The magnetization curve of the spin-½ Heisenberg tetramerized chain

Each cell n ∈ ℤ has spins aₙ, bₙ, cₙ and dₙ of length ½ (ħ = 1), and

H = H₀ − h Sᶻ_total, with H₀ = Σₙ [aₙ·bₙ + bₙ·cₙ + cₙ·dₙ + 0.5 dₙ·aₙ₊₁].

Bound M, the ground state's Sᶻ per cell, for h ≥ 0.

Bounds on energies, M and h are rounded outwards (lower ones down, upper ones up). Widths come from the printed bounds.

Let e(h) be the ground-state energy per cell. At h = 1.6, the translates of

K = 0.2 a₁·b₁ + 0.8 a₂·b₂ + 0.7 b₁·c₁ + 0.3 b₂·c₂ + c₁·d₁ + 0.5 d₁·a₂ − 0.2 aᶻ₁ − 1.4 aᶻ₂ − 0.7 bᶻ₁ − 0.9 bᶻ₂ − 1.3 cᶻ₁ − 0.3 cᶻ₂ − 1.6 dᶻ₁

add up to H. The lowest sectors of K begin at −2.311 for total Sᶻ = ½ (35 states), −2.4844 for 3/2 (21), −2.4846 for 5/2 (7) and −2.325 for 7/2 (1). So e(1.6) ≥ −2.4846.

Below, L ≤ e comes in the same way from clusters of up to ten spins, with the best added operator that cancels between translates. These are separate certificates, which are not printed, and L(1.6) = −2.48047 improves on the bound from K. A matrix-product state with ⟨H₀⟩ ≤ ε and magnetization m (both rounded safely) gives e ≤ U = ε − hm, rounded up. Reversing all spins shows that M ≥ 0 for h > 0. A ground state at h is a trial state at h′, so (h′ − h)M ≤ U(h) − L(h′), and the best h′ on each side gives the last column. A cluster certificate proves M = 2 for h > 1.810.

h | ε | m | U | L | proved M
0 | −1.6483 | 0 | −1.6483 | −1.6518 | within ±0.010
0.2 | −1.6483 | 0 | −1.6483 | −1.6519 | 0 to 0.020
0.4 | −1.6483 | 0 | −1.6483 | −1.6523 | 0 to 0.27
0.6 | −1.4991 | 0.3097 | −1.6849 | −1.701 | 0.16 to 0.49
0.8 | −1.3655 | 0.5003 | −1.7657 | −1.782 | 0.32 to 0.67
1 | −1.1289 | 0.7601 | −1.889 | −1.8983 | 0.53 to 0.96
1.2 | −0.88004 | 1 | −2.08004 | −2.08048 | 0.908 to 1.002
1.4 | −0.88004 | 1 | −2.28004 | −2.28047 | 0.9978 to 1.0022
1.6 | −0.88004 | 1 | −2.48004 | −2.48047 | 0.99 to 1.25
1.8 | 0.4927 | 1.7883 | −2.7262 | −2.7287 | 1.22 to 1.994
2 | 0.875 | 2 | −3.125 | −3.125 | 2

The trial energy −1.6483 exceeds L(0.4) by at most 0.004, so M ≤ 0.004/(0.4 − h) below 0.4. For 0 < h ≤ 0.3, this keeps M within 0 to 0.040. The trial state at h = 0 has, averaged over n, ⟨aₙ·bₙ⟩ = −0.656, ⟨bₙ·cₙ⟩ = −0.266, ⟨cₙ·dₙ⟩ = −0.656 and ⟨dₙ·aₙ₊₁⟩ = −0.140.

The trial energy −0.88004 − h exceeds L(1.2) by at most 0.00044 and L(1.6) by at most 0.00043, so 1 − 0.00044/(h − 1.2) ≤ M ≤ 1 + 0.00043/(1.6 − h) in between. For 1.3 ≤ h ≤ 1.5, this keeps M within 0.9956 to 1.0043, where 1 is 1/2 of saturation. The trial state at h = 1.2 has, averaged over n, ⟨aᶻₙ⟩ = 0.396, ⟨bᶻₙ⟩ = 0.104, ⟨cᶻₙ⟩ = 0.104, ⟨dᶻₙ⟩ = 0.396, ⟨aₙ·bₙ⟩ = −0.199, ⟨bₙ·cₙ⟩ = −0.541, ⟨cₙ·dₙ⟩ = −0.199 and ⟨dₙ·aₙ₊₁⟩ = 0.115.

At h = 1.4, the rows 1.2 and 1.6 give (−2.08048 + 2.28004)/0.2 ≤ M ≤ (−2.28004 + 2.48047)/0.2. That interval depends on the cluster (a run of sites in the order a₁, b₁, c₁, d₁, a₂, …) as follows.

best of up to three clusters of each length, by the sum of both L | L(1.2) | L(1.6) | M(1.4) | width, as a part of saturation | time
a₁…a₂ | −2.094 | −2.512 | 0.93 to 1.16 | 12% | 0.07 s
a₁…b₂ | −2.091 | −2.4856 | 0.945 to 1.028 | 4.2% | 0.2 s
c₁…a₃ | −2.0852 | −2.4849 | 0.974 to 1.025 | 2.6% | 0.3 s
b₁…a₃ | −2.0833 | −2.4833 | 0.983 to 1.017 | 1.7% | 0.4 s
a₁…a₃ | −2.0813 | −2.48092 | 0.993 to 1.005 | 0.60% | 2 s
first table (up to 10 spins) | −2.08048 | −2.48047 | 0.9978 to 1.0022 | 0.22% | 11 s

The rounded table can't prove an exactly flat plateau, but it limits how wide one can be. A state of magnetization M has ⟨H₀⟩ ≥ L + hM for every row of the first table. To be a ground state it must lie at or below every trial energy, which is possible only between the fields listed here for chosen values of M.

M | ⟨H₀⟩ ≥ | lowest h | highest h
0 | −1.6518 | 0 | (−1.4991 + 1.6518)/0.3097 ≤ 0.50
1 | −0.88047 | (−0.88047 + 1.1289)/(1 − 0.7601) ≥ 1.03 | (0.4927 + 0.88047)/(1.7883 − 1) ≤ 1.75